Magnetization steps of spins 1/2 on an 11-site fragment of the face-centred cubic lattice

All 11 sites have spin s = 1/2. H = Σ J Sᵢ·Sⱼ over 18 bonds:
J = 1 on the path 5–6–…–9, 1–2, 1–3, 2–3, 2–4, 3–4, 4–7, 4–8, 4–9, 5–10, 6–10, 7–10, 7–11, 8–11, 9–11
Bound the lowest energy E(S) of each total spin. With M the total Sᶻ, which M are provably the ground state's in H − hM?

Bounds on E(S) are rounded outwards (lower ones down, upper ones up), and the largest ε is rounded up. Gaps, steps and percentages come from the printed numbers.

The polarized state has E(11/2) = 18×0.25 = 4.5. A magnon Σ uᵢS⁻ᵢ lowers this by ε if εuᵢ = Σⱼ J sⱼ(uᵢ − uⱼ). Here Σⱼ J sⱼ is 1 on {1,5}, 1.5 on {2,3,6,9,10,11}, 2.5 on {4,7} and 2 on {8}, which leads to ε(ε − 3/2)²(ε − 2)²(ε³ − (11/2)ε² + (15/2)ε − 5/4)(ε³ − (11/2)ε² + (17/2)ε − 11/4) = 0. The largest ε is the top root of ε³ − (11/2)ε² + (15/2)ε − 5/4, just under 3.4055. Magnons are bosons whose hard cores and SᶻSᶻ repulsion (J > 0) only raise the energy, so E(11/2 − k) ≥ 4.5 − 3.4055k, and ε is the saturation field.

For S = 7/2, split H − 2.3M into solvable pieces, whose minima add up to a lower bound. S(A) sums the spins on the sites A, and a ⊗ b → c gives the sizes of two spins and of their sum. M′ is a piece's own M:
  0.8 S₁·S₂ − 0.8M′ is least at 1/2 ⊗ 1/2 → 0: 0.8×(−0.75) − 0.8×0 = −0.6; likewise S₁·S₃, S₅·S₆ and S₅·S₁₀
  0.4 S₄·S₉ − 0.4M′ is least at 1/2 ⊗ 1/2 → 0: 0.4×(−0.75) − 0.4×0 = −0.3; likewise S₇·S₁₁
  0.4 S₉·S₁₁ − 0.4M′ is least at 1/2 ⊗ 1/2 → 0: 0.4×(−0.75) − 0.4×0 = −0.3
  0.2 S₄·S(2,3,7,9) is least at 1/2 ⊗ 2 → 3/2: 0.2×(−1.5) = −0.3; likewise S₇·S(4,6,10,11)
  0.1 S(1,2,3)² − 0.3M′ is least at spin 1/2: 0.1×0.75 − 0.3×(1/2) = −0.075; likewise S(5,6,10)²
  0.4 S(2,3,4)² − 1.2M′ is least at spin 1/2: 0.4×0.75 − 1.2×(1/2) = −0.3; likewise S(6,7,10)²
  0.3 S(4,7,8)² − 0.1M′ is least at spin 1/2: 0.3×0.75 − 0.1×(1/2) = 0.175
  0.2 S(4,8,9)² − 0.6M′ is least at spin 1/2: 0.2×0.75 − 0.6×(1/2) = −0.15; likewise S(7,8,11)²
  0.3 S(8,9,11)² − 0.9M′ is least at spin 1/2: 0.3×0.75 − 0.9×(1/2) = −0.225
Bonds in several pieces get their full J: 0.8 + 0.2 = 1 on 1–2, 2–3, 2–4; 0.6 + 2×0.2 = 1 on 4–7; 0.6 + 0.4 = 1 on 4–8, 8–9, 9–11; 2×0.4 + 0.2 = 1 on 4–9 (and bonds equivalent by symmetry). The pieces' fields total 2×0.8 + 0.3 = 1.9 on 1, 5; 1.2 + 0.8 + 0.3 = 2.3 on 2, 3, 6, 10; 1.2 + 0.6 + 0.4 + 0.1 = 2.3 on 4, 7; 0.9 + 2×0.6 + 0.1 = 2.2 on 8; 0.9 + 0.6 + 2×0.4 = 2.3 on 9, 11. The field missing on single spins costs at most 2×0.4×(1/2) + 0.1×(1/2) = 0.45. Subtract the squares' s(s+1) terms, 4.5. The sum is −4×0.6 − 2×0.3 − 0.3 − 2×0.3 − 2×0.075 − 2×0.3 + 0.175 − 2×0.15 − 0.225 − 0.45 − 4.5 = −9.95, so at M = S, E(S) ≥ −9.95 + 2.3S.

A moment bound minimizes ⟨H⟩ requiring only ⟨O†O⟩ ≥ 0 for spin polynomials O of a given degree (at degree 3, scalars and vectors on connected sites), and that S² acts as S(S+1) in the moments used. From degree 2 it also uses two facts about a sector's lowest state: ⟨[H, Sᵢ·Sⱼ×Sₖ]⟩ = 0, and ⟨[O, [H, O]]⟩ ≥ 0 for O = Σ c Sᵢ·Sⱼ. At S = 7/2 the sizes are 21 (<0.1 s), 277 (0.2 s) and 555 (0.6 s) moments. Certified bounds on E(S), with the pieces retuned for each S:
S | multiplets | magnons ≥ | pieces ≥ | degree 1 ≥ | degree 2 ≥ | degree 3 ≥ | trial ≤
9/2 | 10 | 1.094 | 1.000 | −3.285 | 1.094 | 1.094 | 1.095
7/2 | 44 | −2.311 | −1.889 | −5.117 | −1.231 | −1.185 | −1.181
5/2 | 110 | −5.717 | −4.056 | −6.487 | −2.867 | −2.766 | −2.733
3/2 | 165 | −9.122 | −5.375 | −7.399 | −4.143 | −4.039 | −4.022
1/2 | 132 | −12.528 | −5.500 | −7.838 | −4.832 | −4.809 | −4.807

Relative to the spectrum's width, about 4.5 + 4.807 = 9.307, the worst gaps to the trial energies are 83% for magnons (at S = 1/2), 15% for pieces (at S = 3/2), 47% for degree 1 (at S = 9/2), 1.4% for degree 2 (at S = 5/2) and 0.35% for degree 3 (at S = 5/2).

M = S is lowest wherever its trial energy − hS is below the lower bound − hS′ of every other spin S′. That proves these steps below saturation:
  M = 1/2 between h = 0 and −4.039 + 4.807 = 0.768
  M = 3/2 between h = −4.022 + 4.809 = 0.787 and −2.766 + 4.022 = 1.256
  M = 5/2 between h = −2.733 + 4.039 = 1.306 and −1.185 + 2.733 = 1.548
  M = 7/2 between h = −1.181 + 2.766 = 1.585 and 1.094 + 1.181 = 2.275
  M = 9/2 between h = 1.095 + 1.185 = 2.28 and 4.5 − 1.095 = 3.405
The widest of these, at 9/11 of the full M, spans 33% of the saturation field.